Bounds on ground-state correlations in the Kondo lattice model on the fluorite net at n = 5/9

Spin-½ electrons move on an infinite three-dimensional lattice with sites A, B and C in each cell. Each site i also has a localized spin ½, labelled i′. Each cell's bonds, with the far end's cell offset in brackets, are A–B, A–C, A–C(1,0,0), B–A(1,0,0), A–C(0,1,0), B–A(0,1,0), A–C(0,0,1), B–A(0,0,1). Coordination numbers are 8 for A, and 4 for B and C.

  H = −Σ_bonds t T_ij + Σ_sites J_K S_i·S_i′,

with T_ij = Σ_σ (c†_iσ c_jσ + h.c.), n_i = n_i↑ + n_i↓ and S_i the spin at i. Here t = 1 and J_K = 1. There are n = 5/9 electrons per site, or 5/3 per cell, and e is the ground-state energy per site. What can be proved about ⟨S(A000)·S(A000′)⟩ and ⟨d(A000)⟩, with d_i = n_i↑ n_i↓, and about other local means, in any ground state averaged over the translations and point symmetries of H? Sites are named by position, so B100 is site B of cell (1,0,0).

Bounds and proved ranges are rounded outwards (lower ends down, upper ends up), and a tiny safety margin can shift even round values. Percentages and ratios come from the printed numbers.

Averaging also over spin rotations changes none of the means bounded here. The state's expectation values (moments) have the given density, and obey four more kinds of constraint. Minimizing and maximizing a mean over all symmetric moments that do so is a semidefinite program, whose dual certifies the range.

Positivity: ⟨O†O⟩ ≥ 0 for every O on one bond, and for all linear combinations of the following. Operators are taken from windows: those of radius 0 to 2, counted in bonds, around the site A000 hold 1, 9 and 21 sites. The largest supplies c_i; {b_i, S_i′ c_i}. That of radius 1 supplies S_i; {n_i, n_i², S_i S_i′}; c_i c_i; c†_i c_j; c_i c_j; ñ_i c_j; S_i c_j; c†_i c_j c_j; S_i S_j; S_i b_j. Here a pair i, j is a bond; ñ_i = n_i − 1; b_iσ = (2n_i,−σ − 1)c_iσ. Adjoints and all spin components are included, and an index may be primed. These involve 635 moments and give e ≥ −1.816.

Energy: a ground state lies below every trial state. Uncorrelated sites, filled at random so as to minimize just the on-site terms, have energy −5/12. A Fermi sea among frozen local spins (a net spin of 0.02 per site) gives e ≤ −1.613. Separate rods holding 9/16 of the bonds, in matrix-product states of bond dimension 50, give e ≤ −1.218. So the moments' energy is held below −1.613.

Stationarity: ⟨[H, O]⟩ = 0 for every number-conserving O. A search among O of low degree gave 14 independent equations with no new moments, raising the bound to −1.815. An example follows. We write S_ij = ½ c†_i σ c_j + h.c. (σ being the Pauli matrices).
O = Σ_σ c†_iσ c_jσ − h.c., with i = B100, j = A100, gives after merging equivalent terms
  −2⟨n(A100)⟩ + 2⟨n(B100)⟩ + ⟨T(B100,C100)⟩ − 3⟨T(A100,A101)⟩ + 3⟨T(B100,C101)⟩ + 3⟨T(B000,B100)⟩ − ⟨S(A100′)·S(A100,B100)⟩ + ⟨S(B100′)·S(A100,B100)⟩ = 0.
Without stationarity, the moments found at the lowest and highest ⟨S(A000)·S(A000′)⟩ make it −0.21 and −0.25.

Stability: the state is a ground state of H − μN for some chemical potential μ, so ⟨O†[H − μN, O]⟩ ≥ 0. This is imposed for linear combinations of one-site operators from the window of radius 1. Since μ is unknown, they have to conserve N. For Hermitian O it is the sum rule ⟨[O, [H, O]]⟩ ≥ 0, and with X_ij = Σ_σ (c†_iσ c_jσ + h.c.) n_i,−σ:
  O = n(A000) gives 8⟨T(A000,B000)⟩ ≥ 0;
  O = d(A000) gives 8⟨X(A000,B000)⟩ ≥ 0;
  O = Sᶻ(A000) gives −(2/3)⟨S(A000)·S(A000′)⟩ + 2⟨T(A000,B000)⟩ ≥ 0.

The table has the proved ranges as constraints are added, and then as some are weakened again.
constraints | ⟨S(A000)·S(A000′)⟩ | ⟨d(A000)⟩ | seconds
single bonds and energy | −0.710 to 0.235 | 0.000 to 0.747 | 0.1
positivity and energy | −0.390 to 0.146 | 0.013 to 0.418 | 17
+ stationarity | −0.308 to 0.076 | 0.056 to 0.294 | 18
+ stability | −0.308 to −0.024 | 0.056 to 0.294 | 17
no energy ceiling | −0.609 to 0.001 | 0.000 to 0.670 | 15
no energy ceiling and no stability | −0.612 to 0.250 | 0.000 to 0.681 | 14
For ⟨S(A000)·S(A000′)⟩, stationarity narrows the range by 28%, and stability then narrows it by 26%. With no ceiling it is 2.1 times as wide, and there stability cuts 29% of the range. For ⟨d(A000)⟩, stationarity narrows the range by 41%. With no ceiling it is 2.8 times as wide.

With all constraints, and P_ij = c†_i↑ c†_i↓ c_j↓ c_j↑ + h.c., the proved ranges are these, beside uncertified values.
mean | bonds apart | proved range | best trial state
⟨n(A000)⟩ | 0 | 0.564 to 1.027 | 0.827
⟨n(B000)⟩ | 0 | 0.320 to 0.551 | 0.420
⟨d(A000)⟩ | 0 | 0.056 to 0.294 | 0.169
⟨d(B000)⟩ | 0 | 0.000 to 0.145 | 0.042
⟨T(A000,B000)⟩ | 1 | 0.503 to 0.665 | 0.598
⟨T(B000,C000)⟩ | 2 | −0.553 to 0.915 | 0.125
⟨S(A000)·S(A000′)⟩ | 0 | −0.308 to −0.024 | −0.019
⟨S(B000)·S(B000′)⟩ | 0 | −0.340 to −0.011 | −0.020
⟨S(A000)·S(B000)⟩ | 1 | −0.125 to 0.041 | −0.034
⟨S(A000′)·S(B000′)⟩ | 1 | −0.362 to 0.250 | −0.067
⟨S(C000)·S(C001)⟩ | 2 | −0.110 to 0.250 | 0.001
⟨S(B000′)·S(C000′)⟩ | 2 | −0.750 to 0.250 | −0.104
⟨S(B000′)·S(C001′)⟩ | 2 | −0.749 to 0.250 | −0.177
⟨n(A000) n(B000)⟩ | 1 | 0.085 to 0.535 | 0.302
⟨n(C000) n(C001)⟩ | 2 | 0.015 to 0.687 | 0.176
⟨P(A000,B000)⟩ | 1 | −0.094 to 0.193 | 0.044

The sign of the spin correlation is antiferromagnetic for ⟨S(A000)·S(A000′)⟩ and ⟨S(B000)·S(B000′)⟩, and left open for ⟨S(A000)·S(B000)⟩, ⟨S(A000′)·S(B000′)⟩, ⟨S(C000)·S(C001)⟩, ⟨S(B000′)·S(C000′)⟩ and ⟨S(B000′)·S(C001′)⟩. The ranges prove, for instance, ⟨n(A000)⟩ > ⟨n(B000)⟩. The best trial state, which need not be stationary or stable, lies outside the range for ⟨S(A000)·S(A000′)⟩. The energy itself is known to 17% of the 1.196 gained over the uncorrelated sites: −1.815 ≤ e ≤ −1.613.